Closed-form bounds for a C₂₁H₁₅ radical with four hexagons in the Hubbard model

The molecule is C₂₁H₁₅, with the SMILES [CH2]c1cccc2cc3cc4cc(C=C)ccc4cc3cc12. Its 21 carbons, numbered in that order, have one π orbital each, and the 24 bonds are 1–2–…–14, 15–16–…–21, 2–21, 6–21, 8–19, 10–17 and 12–15. The Hamiltonian is H = −t Σ hᵢⱼ + U Σ nᵢ↑nᵢ↓, where hᵢⱼ = Σσ (c†ᵢσ cⱼσ + h.c.) hops along a bond. Here t = 1 and U = 8, so energies are in units of t.

We bracket E₀, the lowest energy of this finite lattice model with 21 π electrons, from the bond graph and its spectrum. Working figures are rounded, while bounds come from interval arithmetic.

Bounds are rounded outwards (lower ones down, upper ones up), and working figures to the nearest. Gaps and percentages come from the printed bounds, and a percentage after “at least” is rounded down.

The graph is bipartite, with the 11 atoms 1, 3, 5, 7, 9, 11, 13, 15, 17, 19 and 21 on one sublattice and 10 on the other, so by Lieb's theorem the ground state has spin 1/2. Its adjacency matrix A has one zero eigenvalue, and the others are ±x, where y = x² solves y¹⁰ − 24y⁹ + 241y⁸ − … + 75 = 0. So x = 2.48793, 2.26330, 1.91529, 1.56746, 1.46140, 1.30450, 1.10622, 0.91225, 0.73282 and 0.36337. Dropping the repulsion gives E₀ ≥ −2Σx ≥ −28.230.

Langer and Mattis's bound splits H − 42 by spin, into two copies of Tσ + 2Σsᵢ(nᵢσ − ½), where Tσ is one spin's hopping and sᵢ = 2nᵢ,−σ − 1 = ±1 is conserved. With s the diagonal matrix of those signs, each is at least −½tr√(A² + 4 − 2(As + sA)). Changing sign on one sublattice reverses only the last term, so by concavity it can be dropped:
E₀ ≥ 42 − tr√(A² + 4) ≈ 42 − 2(3.19215 + 3.02035 + 2.76918 + 2.54105 + 2.47703 + 2.38783 + 2.28555 + 2.19823 + 2.13003 + 2.03274) − 2 = −10.06828, and the certified bound is E₀ ≥ −10.069.

Counting closed walks avoids the eigenvalues. From tr A² = 48, Jensen's inequality gives E₀ ≥ 42 − 21√(16/7 + 4) ≥ −10.650. The graph has 24 bonds, 35 two-bond paths, 49 three-bond paths, eight three-armed stars and four 6-cycles, so tr A⁴ = 2×24 + 4×35 = 188 and tr A⁶ = 2×24 + 12×35 + 6×49 + 12×8 + 12×4 = 906. The Gauss rule with these moments of y = x² has nodes at the roots of 822y² − 5001y + 4072, 0.968 and 5.116, with weights 14.329 and 6.671. It can only overestimate √(y + 4), whose fourth derivative is negative, so E₀ ≥ −10.080, which recovers 98% of the 0.581 that Jensen lost.

For upper bounds, let the two spins fill the negative levels of −A with opposite staggered potentials ±Δ. At Δ = 3.7, with ω = √(x² + Δ²), each eigenvalue ±x contributes −x²/ω to the hopping energy and Δ/ω to the total staggered moment.

x | eigenvalues | ω | x²/ω | Δ/ω
2.48793 | 2 | 4.45868 | 1.38826 | 0.82984
2.26330 | 2 | 4.33734 | 1.18103 | 0.85306
1.91529 | 2 | 4.16633 | 0.88047 | 0.88807
1.56746 | 2 | 4.01832 | 0.61143 | 0.92078
1.46140 | 2 | 3.97815 | 0.53686 | 0.93008
1.30450 | 2 | 3.92323 | 0.43375 | 0.94310
1.10622 | 2 | 3.86183 | 0.31688 | 0.95809
0.91225 | 2 | 3.81080 | 0.21838 | 0.97092
0.73282 | 2 | 3.77187 | 0.14238 | 0.98095
0.36337 | 2 | 3.71780 | 0.03552 | 0.99521
0.00000 | 1 | 3.70000 | 0.00000 | 1.00000

The hopping energy is −11.48992, and the moment per atom is m = 0.930486. Each atom's double occupancy is (1 − mᵢ²)/4, and uneven moments only lower the total, so this spin-density wave's repulsion is at most 42(1 − m²) ≈ 5.63622, and E₀ ≤ −5.853. A self-consistent unrestricted determinant reaches −5.867, with |n↑ − n↓| = 0.97 (1, 14), 0.94 (3, 4, 5, 7, 9, 11, 13, 15, 16, 18, 20) and 0.91 (2, 6, 8, 10, 12, 17, 19, 21) on the atoms in brackets.

A product of singlets puts the six-electron ground state on the hexagons {2, 3, 4, 5, 6, 21} and {8, 9, 10, 17, 18, 19} (at most −2.0481 each) and the two-electron one on 11–12, 13–14 and 15–16 (4 − √20 = −0.4721 each), and leaves one electron on each of atoms 1, 7 and 20. The other nine bonds average to zero, so E₀ ≤ −5.512.

With the unrestricted determinant, −10.069 ≤ E₀ ≤ −5.867, a gap of 72% of that state's binding energy from separate atoms. A matrix-product state of bond dimension 200 reaches −7.511, so at least 39% of that gap is on the upper side. Redoing the closed-form constructions at other U gives:

U | E₀ ≥ | ≤ spin-density wave | ≤ product of singlets | gap to the best of these
0.5 | −25.878 | −25.610 | −19.847 | 1.0%
1 | −23.806 | −23.000 | −17.886 | 3.5%
2 | −20.363 | −17.902 | −14.527 | 14%
4 | −15.478 | −10.961 | −9.822 | 41%
16 | −5.679 | −2.981 | −2.859 | 91%